³⁷Ar in the d5/2–s1/2–d3/2 shell model with a Gaussian force, spin 1/2

³⁷Ar is modelled as ten protons and eleven neutrons outside an inert ¹⁶O core, in the finite basis of the orbits 0d5/2, 1s1/2 and 0d3/2 at ε = 0, 0.9 and 5.1 MeV. They interact only through the force v exp(−r₁₂²/(0.8 b)²), for oscillator orbitals of length b, with v = −48, −32, 0 and 0 MeV in triplet-even, singlet-even, triplet-odd and singlet-odd states. Bound E, the lowest of the 19 levels with spin I = 1/2.

After allowing for any numerical error, bounds are rounded outwards (lower ones down, upper ones up). Gaps come from the printed numbers.

Diagonal elements of the interaction V, in MeV:
d5/2–d5/2, J = 0…5: −1.87, −1.59, −0.57, −1.15, −0.30, −2.24
d5/2–s1/2, J = 2, 3: −0.83, −2.08 (T = 0) and −0.83, 0 (T = 1)
d5/2–d3/2, J = 1…4: −3.49, −1.78, −0.99, −2.24 (T = 0) and 0, −0.28, 0, −1.19 (T = 1)
s1/2–s1/2, J = 0, 1: −1.65, −2.47
s1/2–d3/2, J = 1, 2: −2.08, −1.25 (T = 0) and 0, −0.56 (T = 1)
d3/2–d3/2, J = 0…3: −1.25, −1.37, −0.33, −1.87
Between J = 0 pairs in d5/2, s1/2, d3/2, V ≈ [−1.87, −0.61, −1.53; −0.61, −1.65, −0.49; −1.53, −0.49, −1.25].

Average over all determinants of protons (d5/2)⁶ (s1/2)² (d3/2)², neutrons (d5/2)⁶ (s1/2)² (d3/2)³. Pair counts times means of the unrounded V, isospin 0 then 1, are 21·(−1.78314) + 45·(−0.49318) for d5/2–d5/2, 12·(−1.56218) + 36·(−0.34715) for d5/2–s1/2, 15·(−1.93602) + 45·(−0.50719) for d5/2–d3/2, 3·(−2.46963) + 3·(−1.64642) for s1/2–s1/2, 5·(−1.56218) + 15·(−0.34715) for s1/2–d3/2 and 3.75·(−1.72199) + 6.25·(−0.48384) for d3/2–d3/2. With Σε = 29.1, this centroid, taken without regard to spin, is −148.49.

H is the sum over 210 pairs of V + (ε₁ + ε₂)/20, whose lowest eigenvalues, with their (J, T), are at least −4.999 (1, 0), −3.283 (0, 1), −3.026 (3, 0), −2.873 (2, 0) and −2.774 (1, 0). So E ≥ 210·(−4.999) ≥ −1049.79. By Sasaki's bound one pair state holds at most (21 − 1)/2 = 10 pairs, so filling the multiplets gives E ≥ 30·(−4.999) + 30·(−3.283) + 70·(−3.026) + 50·(−2.873) + 30·(−2.774) ≥ −687.15.

Minimizing ⟨H⟩ over two-body density matrices that obey necessary conditions gives a lower bound. Coupled to good angular momentum, the matrix has 63 entries, with ⟨I²⟩ = 3/4 and ⟨T²⟩ ≥ 3/4. D, Q and G require ⟨O†O⟩ ≥ 0 for O = aa, a†a† and a†a, and T1 and T2 require ⟨O†O + OO†⟩ ≥ 0 for a†a†a† and a†a†a, in blocks labelled by the rank and isospin of O. Where a row's optimum clearly violates a block not yet imposed, one is named.
conditions | blocks, largest size | E ≥ | gap | violated eigenvalue | time
D | 10, 5 | −566.97 | 8068% | G(2, 0): −11 | 30 ms
DQ | 20, 5 | −151.52 | 47% | G(3, 0): −0.020 | 40 ms
DG | 22, 8 | −154.64 | 108% | Q(2, 0): −0.13 | 60 ms
DQG | 32, 8 | −151.10 | 39% | T2(3/2, 1/2): −0.0072 | 70 ms
+T1 | 45, 22 | −151.10 | 39% | T2(3/2, 1/2): −0.0072 | 0.1 s
+T2 | 60, 66 | −150.98 | 37% | – | 0.7 s
From above, diagonalization (128 states, 0.2 s) gives −149.06. So −150.98 ≤ E ≤ −149.06 MeV, with the lower bound from the +T2 row, whose own certificate isn't printed. Gaps to that upper bound are shares of 5.18 MeV, the depth of V's lowest eigenvalue.

In the trial state, the DQG certificate's squares make up its gap of 2.04 MeV (G 59%, Q 41%). Of its 12 G blocks, these matter most. Listed, from unrounded values, are the lowest eigenvalue at the DQ optimum, the MeV lost if the block is dropped, its squares' value in the trial state, and the main transitions in its leading square.
block | eigenvalue | loss | value | transitions
(3, 0) | −0.02 | 0.15 | 0.62 | 50% d3/2→d5/2, 43% d5/2→d5/2
(1, 0) | −0.01 | 0.11 | 0.33 | 90% d5/2→d5/2, 5% d3/2→d3/2
(2, 0) | −0.02 | 0.022 | 0.24 | 44% s1/2→d5/2, 29% d5/2→s1/2, 25% d3/2→s1/2

The orbits' occupations (uncertified), and the number of pairs in the fullest J = 0 isotriplet:
optimum | d5/2 | s1/2 | d3/2 | pairs
DQ | 11.74 | 3.92 | 5.34 | 3.28
DQG | 11.81 | 3.93 | 5.27 | 3.13
+T1 | 11.81 | 3.93 | 5.27 | 3.13
+T2 | 11.80 | 3.93 | 5.27 | 3.09
diagonalization | 11.90 | 3.76 | 5.35 | 2.95

With ⟨H⟩ ≤ −149.06 added, the last rung proves that the lowest state has, on average, 10.92 to 12.00 nucleons in d5/2, 3.14 to 4.00 in s1/2 and 4.99 to 6.32 in d3/2.